Weighted cluster bounds for the depleted Kondo model on a chain with triangles and four sites per cell at n = 1

Spin-½ electrons move on an infinite one-dimensional lattice with sites A, B, C and D in each cell. Each site i of kind B or D also has a localized spin ½, labelled i′. Each cell's bonds, with the far end's cell offset in brackets, are of four types:
  α: A–C
  β: A–D, C–D
  γ: B–D
  δ: B–B(1)
Coordination numbers are 2 for A and C, and 3 for B and D.

  H = −Σ_bonds t T_ij + Σ_sites J_K S_i·S_i′,

with T_ij = Σ_σ (c†_iσ c_jσ + h.c.), n_i = n_i↑ + n_i↓ and S_i the spin at i. Here t = 1; J_K = 0 on A and C; J_K = 3 on B and D. There is n = 1 electron per site, and e is the ground-state energy per site. How well do clusters of 2 to 6 sites, and stars, bound e from below?

Bounds are rounded outwards (lower ones down, upper ones up), and levels are rounded down unless marked “about”. Unless stated otherwise, gaps and percentages come from the printed numbers.

Single bonds. Sharing each site's terms equally among its bonds writes H as a sum of two-site operators h.
  α, 1 per cell (1 = A, 2 = C): h = −T_12. With N = 0 to 4 electrons the lowest levels are 0, −1, −2, −1 and 0.
  β, 2 per cell (1 = A, 2 = D): h = −T_12 + S_2·S_2′. The levels are 0, −0.375 − 0.125√73 ≥ −1.4431, −2.0610, −0.375 − 0.125√73 ≥ −1.4431 and 0.
  γ, 1 per cell (1 = B, 2 = D): h = −T_12 + (S_1·S_1′ + S_2·S_2′). The levels are 0, −0.25 − 0.5√7 ≥ −1.5729, −2.3074, −0.25 − 0.5√7 ≥ −1.5729 and 0.
  δ, 1 per cell (1 = B, 2 = B): the same h as γ.
The minima add, so e ≥ [−2 + 2 × (−2.061) − 2.3074 − 2.3074]/4 = −2.6842.

Stars. Give each site its own terms and half of each of its bonds. Its neighbours then enter through a single orbital 2, with hopping ½√(Σt²).
  A and C: Σt² = 2 × 1², so h = −√0.5 T_12, with lowest levels 0, −0.5√2 ≥ −0.7072, −√2 ≥ −1.4143, −0.5√2 ≥ −0.7072 and 0 for N = 0 to 4.
  B: Σt² = 3 × 1², so h = −√0.75 T_12 + 3 S_1·S_1′, with lowest levels 0, −1.125 − 0.125√129 ≥ −2.5448, −2.6315, −1.125 − 0.125√129 ≥ −2.5448 and 0 for N = 0 to 4.
  D: Σt² = 3 × 1², so h = −√0.75 T_12 + 3 S_1·S_1′, with lowest levels 0, −1.125 − 0.125√129 ≥ −2.5448, −2.6315, −1.125 − 0.125√129 ≥ −2.5448 and 0 for N = 0 to 4.
So e ≥ [2 × (−1.4143) − 2.6315 − 2.6315]/4 = −2.0229.

Upper bounds come from trial states. Uncorrelated sites, filled at random so as to minimize just the on-site terms, have energy −1.125. A Fermi sea among frozen local spins (hardly any net spin) gives e ≤ −1.43488. Matrix-product states of bond dimension 16, 40 and 100 give e ≤ −1.85603, −1.87155 and −1.87160. A gap is the distance from a lower bound to −1.87160, relative to the energy −1.125 + 1.87160 = 0.74660 gained over the uncorrelated sites.

Anderson's clusters. Averaging a ground state over the lattice's symmetries keeps its energy and gives equivalent terms equal means. The equivalent sites are A ~ C. So if a cluster operator h has the same total coefficient, for each type of term, as one cell of H − μ Σ n_i, then 4e − 4μ = ⟨h⟩, which is at least the lowest level λ of h over all sectors of particle number and Sᶻ. Each bound has its own best μ, and a cluster's means refer to a mixture of the lowest states of h with the right density. Several clusters (I, II, …) may share h, and then their λ add. In equal sharing, each of them counts once for every symmetric copy that it has per cell. The table gives the lower bound on e when each total is shared equally, and when the shares are optimized. Sites are named by position, so B1 is site B of cell 1.
row | sites | shape | bonds | largest sector | equal weights | optimized | gap | seconds
(a) | A0 C0 D0; B0 D0 B1; A0 B0 D0 | triangle; path; path | 1α 2β; 1γ 1δ; 1β 1γ | 56 | −2.26064 | −1.97890 | 14% | 0.2
(b) | A0 B0 C0 D0; B0 B1 D1 B2 | triangle, one dangling site; star | 1α 2β 1γ; 1γ 2δ | 346 | −1.97948 | −1.88518 | 1.8% | 0.4
(c) | A0 B0 C0 D0 B1; B0 A1 B1 D1 B2 | triangle, two dangling sites; tree | 1α 2β 1γ 1δ; 1β 1γ 2δ | 1126 | −2.01796 | −1.88488 | 1.8% | 2
(d) | B0 A1 B1 C1 D1 B2 | triangle, three dangling sites | 1α 2β 1γ 2δ | 4272 | −1.93105 | −1.87658 | 0.67% | 2
With equal weights (c) loses to some smaller cluster. Optimized, (b) with 4 sites beats every equal-weight row.

Number the sites as listed, from 1. Row (a) has bonds α 12, β 13 23 in I, γ 12, δ 13 in II and β 13, γ 23 in III. Its optimized weights, at μ = 1, round to
  h on I = −T_12 − 1.9(T_13 + T_23)/2 + 1.13 S_3·S_3′ − 2(n_1 + n_2)/2 + 0.01 n_3.
  h on II = −0.86 T_12 − T_13 + 2.48 S_1·S_1′ + 0.52 S_3·S_3′ + 1.2 S_2·S_2′ − 0.64 n_1 − 0.36 n_3 − 0.84 n_2.
  h on III = −0.1 T_13 − 0.14 T_23 + 0.67 S_3·S_3′ − 0.17 n_3.
With 0, 1, 2, … electrons the lowest levels are about 0.00, −2.88, −5.373, −5.373, −5.373, −5.370, −3.98 on I; 0.00, −3.20, −4.93, −5.800, −5.802, −5.62, −3.68 on II; 0.00, −0.714, −0.745, −0.745, −0.745, −0.745, −0.34 on III. The proved minima give e ≥ [−5.37321 − 5.80153 − 0.74550 + 1 × 4]/4 = −1.98006. A separate certificate, not shown, has less rounded coefficients, and its own minima over all particle numbers give −1.97890.

Row (b) has bonds α 13, β 14 34, γ 24 in I and γ 23, δ 12 24 in II. Its optimized weights, at μ = 0.46, round to
  h on I = −T_13 − 2(T_14 + T_34)/2 − 0.48 T_24 + 2.9 S_4·S_4′ − 0.92(n_1 + n_3)/2 − 0.02 n_2 − 0.39 n_4.
  h on II = −0.52 T_23 − (T_12 + T_24)/2 + 0.1(S_1·S_1′ + S_4·S_4′)/2 + 2.9 S_2·S_2′ + 0.1 S_3·S_3′ − 0.06(n_1 + n_4)/2 − 0.38 n_2 − 0.07 n_3.
The levels are about 0.00, −3.58, −5.32, −6.149, −6.160, −6.139, −5.60, −5.06, −2.66 on I; 0.00, −2.83, −3.06, −3.16, −3.221, −3.221, −3.219, −3.17, −1.02 on II. The proved minima give e ≥ [−6.15953 − 3.22144 + 0.46 × 4]/4 ≥ −1.88525. A separate certificate with less rounded coefficients gives −1.88518.

Row (c) has bonds α 13, β 14 34, γ 24, δ 25 in I and β 24, γ 34, δ 13 35 in II. Its optimized weights, at μ = 0.454, round to
  h on I = −T_13 − 1.99(T_14 + T_34)/2 − 0.479 T_24 − 0.003 T_25 + 0.005 S_2·S_2′ + 2.873 S_4·S_4′ − 0.91(n_1 + n_3)/2 − 0.026 n_2 − 0.387 n_4.
  h on II = −0.01 T_24 − 0.521 T_34 − 0.997(T_13 + T_35)/2 + 0.085(S_1·S_1′ + S_5·S_5′)/2 + 2.91 S_3·S_3′ + 0.127 S_4·S_4′ + 0.002 n_2 − 0.055(n_1 + n_5)/2 − 0.373 n_3 − 0.067 n_4.
The levels are about 0.00, −3.55, −5.29, −6.115, −6.135, −6.135, −6.135, −6.116, −5.57, −5.03, −2.65 on I; 0.00, −2.83, −3.07, −3.16, −3.220, −3.220, −3.220, −3.219, −3.208, −3.14, −0.99 on II. The proved minima give e ≥ [−6.13548 − 3.22026 + 0.454 × 4]/4 ≥ −1.88494. A separate certificate with less rounded coefficients gives −1.88488.

Row (d) has bonds α 24, β 25 45, γ 35, δ 13 36. In its certificate, at μ = 0.13, h is the sum over rows of the coefficient times the average of the operators.
operators | equal share | mean at equal shares (uncertified) | optimized coefficient, rounded
S_i·S_i′ on B, total 3:
  S_1·S_1′, S_6·S_6′ | 2/3 | −0.66 | 0.04
  S_3·S_3′ | 1/3 | −0.49 | 2.96
n_i on B, total −0.13:
  n_1, n_6 | 2/3 | 1.00 | −0.02
  n_3 | 1/3 | 1.00 | −0.11
The terms that leave no choice add −T_24 − 2(T_25 + T_45)/2 − T_35 − (T_13 + T_36)/2 + 3 S_5·S_5′ − 0.26(n_2 + n_4)/2 − 0.13 n_5.
The levels are about 0.00, −3.61, −6.06, −7.45, −7.94, −8.004, −8.026, −8.024, −7.980, −7.11, −6.24, −4.17, −1.04. The proved minimum gives e ≥ [−8.02643 + 0.13 × 4]/4 ≥ −1.87661. A separate certificate with less rounded coefficients gives −1.87658. Equal weights let ⟨S_3·S_3′⟩ exceed ⟨S_1·S_1′⟩ by 0.17, and the optimum brings both to about −0.61.

Reweighting (d) gains 0.05447, or 92% of its gap at equal weights. By the unrounded bounds of separate runs, reweighting only S_i·S_i′ gives over 99% of that gain and only n_i gives under 1%.

The gap 0.00498 of (d) splits among the terms of H by the difference of their uncertified means:
term | coefficient per site | mean in the bound | in the best trial state | part of the gap
T_ij on α bonds | −0.25 | 1.87504 | 1.87517 | −0.00003
T_ij on β bonds | −0.5 | 0.46902 | 0.46926 | −0.00012
T_ij on γ bonds | −0.25 | 0.48190 | 0.46838 | 0.00338
T_ij on δ bonds | −0.25 | 0.52778 | 0.45633 | 0.01786
S_i·S_i′ on B | 0.75 | −0.61143 | −0.63139 | −0.01497
S_i·S_i′ on D | 0.75 | −0.61641 | −0.61794 | −0.00115
These approximate parts add up to 0.00497.

Result: −1.87658 ≤ e ≤ −1.87160, a gap of 0.67%. The lower bound comes from the separate certificate for row (d). The best mean-field energy found, −1.43488, is too high by 0.43672 to 0.44170.